Sum-rule bounds on the polarizability of disulfane

Disulfane, HSSH, is a chain H–S–S–H with dihedral angle τ (0° is cis), with its middle bond along z. It has S–H = 1.36 Å, S–S = 2.10 Å, ∠HSS = 98° and τ = 90°. Ĥ is the Coulomb Hamiltonian of 8 electrons (26 more are frozen) in 8 orbitals: 7b² 8a² 8b² 9a² of Hartree–Fock (RHF) in aug-cc-pVDZ, and the 4 virtual combinations spanning their coupled response to an electric field along z. Its rounded integrals define a finite-basis problem, not the continuum one. Energies are in Eh, with totals counted from E(RHF) = −796.230 Eh. The Fock levels are 7b −0.549 (76% on S), 8a −0.477 (100% on S), 8b −0.387 (95% on S), 9a −0.384 (96% on S), v₁ 0.093, v₂ 0.248, v₃ 0.250 and v₄ 0.351. Percentages are uncertified weights of orbitals on sets of like atoms and, below, of vectors in excitations i → a of the RHF determinant (only the largest are listed).

ψ is the lowest of 900 ¹A states (in C₂). An excited state n, at ω above it, has strength s = |⟨n|Z|ψ⟩|², where Z sums the electrons' coordinates. Bound α_zz = 2Σs/ω in atomic units, from the sums m_k = Σsωᵏ, which are expectation values in ψ, and a sharp floor under ω. Bounds are rounded outwards. Widths are taken from the printed bounds; other table entries, intermediate steps and diagnostics use unrounded values.

Z takes ψ into 864 excited ¹B states, as 46% 8a → v₁, 22% 9a → v₃ and 21% 8b → v₂. The lowest (94% 9a → v₁) has ω ≥ Δ = 0.213. Both ψ and Δ come from an untimed diagonalization, and are then verified. The sums are m₀ = 10.0140, m₁ = 4.19131, m₂ = 1.80181 and m₃ = 0.808308. Putting every ω at Δ gives Unsöld's α_zz ≤ 2m₀/Δ = 20.028/0.213 ≈ 94.1. The mean is a₁ = m₁/m₀ = 0.41854, so by convexity α_zz ≥ 20.028/0.41854 ≈ 47.8. With the variance b₁² = m₂/m₀ − a₁² ≈ 0.00475, the worst case is a 2×2 matrix with elements a₁, b₁ and a* that has one level at Δ. That needs a* = 0.213 + 0.00475/(0.41854 − 0.213) ≈ 0.2361, so α_zz ≤ 20.028/(0.41854 − 0.00475/0.2361) ≈ 50.3. From m₃ the true element is a₂ ≈ 0.7202, and 20.028/(0.41854 − 0.00475/0.7202) ≈ 48.61 is a lower bound again. In general the sums through m_2k fix k Lanczos steps, and α_zz = 2m₀/(a₁ − b₁²/(a₂ − b₂²/…)). As the derivatives of 1/ω alternate in sign, this is too low when cut off after a_k (Gauss), and too high when closed by the a* that puts a pole at Δ (Radau):
k | a_k | b_k | a* | α_zz ≥ | ≤ | width/middle
1 | 0.4185 | 0.06892 | 0.2361 | 47.8 | 50.3 | 5.1%
2 | 0.7202 | 0.3988 | 0.5416 | 48.61 | 49.17 | 1.1%
3 | 1.095 | 0.4638 | 0.6019 | 48.81 | 48.96 | 0.31%
4 | 1.255 | 0.6317 | 0.8244 | 48.864 | 48.910 | 0.094%
5 | 1.425 | 0.6807 | 0.9842 | 48.882 | 48.899 | 0.035%
6 | 1.717 | 0.8510 | 1.202 | 48.8895 | 48.8956 | 0.012%

The 6 steps take 4 ms. At k = 2, Gauss puts the rounded strengths 9.56 at 0.404 and 0.45 at 0.735, and Radau 0.44 at 0.213, 9.50 at 0.423 and 0.07 at 1.044. The uncertified spectrum's main lines are 1.74 at 0.343 (80% 8a → v₁), 7.34 at 0.421 (44% 8b → v₂) and 0.446 at 0.554 (71% 7b → v₂). Radau's pole at Δ gives 8.3% of its bound, but the real level only 1.8% of α_zz. The upper side has 49% of the unrounded slack. The oscillator strengths sum to 2m₁ = 8.38, against 8 active electrons, and Kirkwood's continuum formula 4m₀²/8 = 50.14 is no lower bound here: it exceeds the upper one.

For comparison, coupled Hartree–Fock with all electrons and all of aug-cc-pVDZ gives α_zz = 55.6 (uncertified). At a frequency ν < 0.213, 2/ω becomes 1/(ω − ν) + 1/(ω + ν). At k = 6, the ν² coefficient of α_zz lies in [311.3, 313.0], and α_zz(ν) in:
ν | k = 1 | k = 2 | k = 6
0.064 | [48.9, 52.1] | [49.85, 50.62] | [50.203, 50.219]
0.13 | [52.9, 59.8] | [54.1, 56.3] | [54.89, 55.01]
0.19 | [60.2, 96.6] | [62.2, 76.5] | [64.4, 66.6]

Changing S–S from 2.10 Å, with new orbitals:
S–S | Δ | m₀ | a₁ | b₁ | α_zz at k = 1 | at k = 6
2.50 Å | 0.117 | 10.09 | 0.3324 | 0.106 | [60.6, 75.8] | [64.634, 64.661]
2.80 Å | 0.071 | 8.786 | 0.2839 | 0.109 | [61.8, 92.3] | [66.314, 66.359]
3.40 Å | 0.028 | 5.538 | 0.2612 | 0.122 | [42.4, 112.2] | [46.566, 46.643]

So α_zz is higher at 2.80 Å than at any other value shown.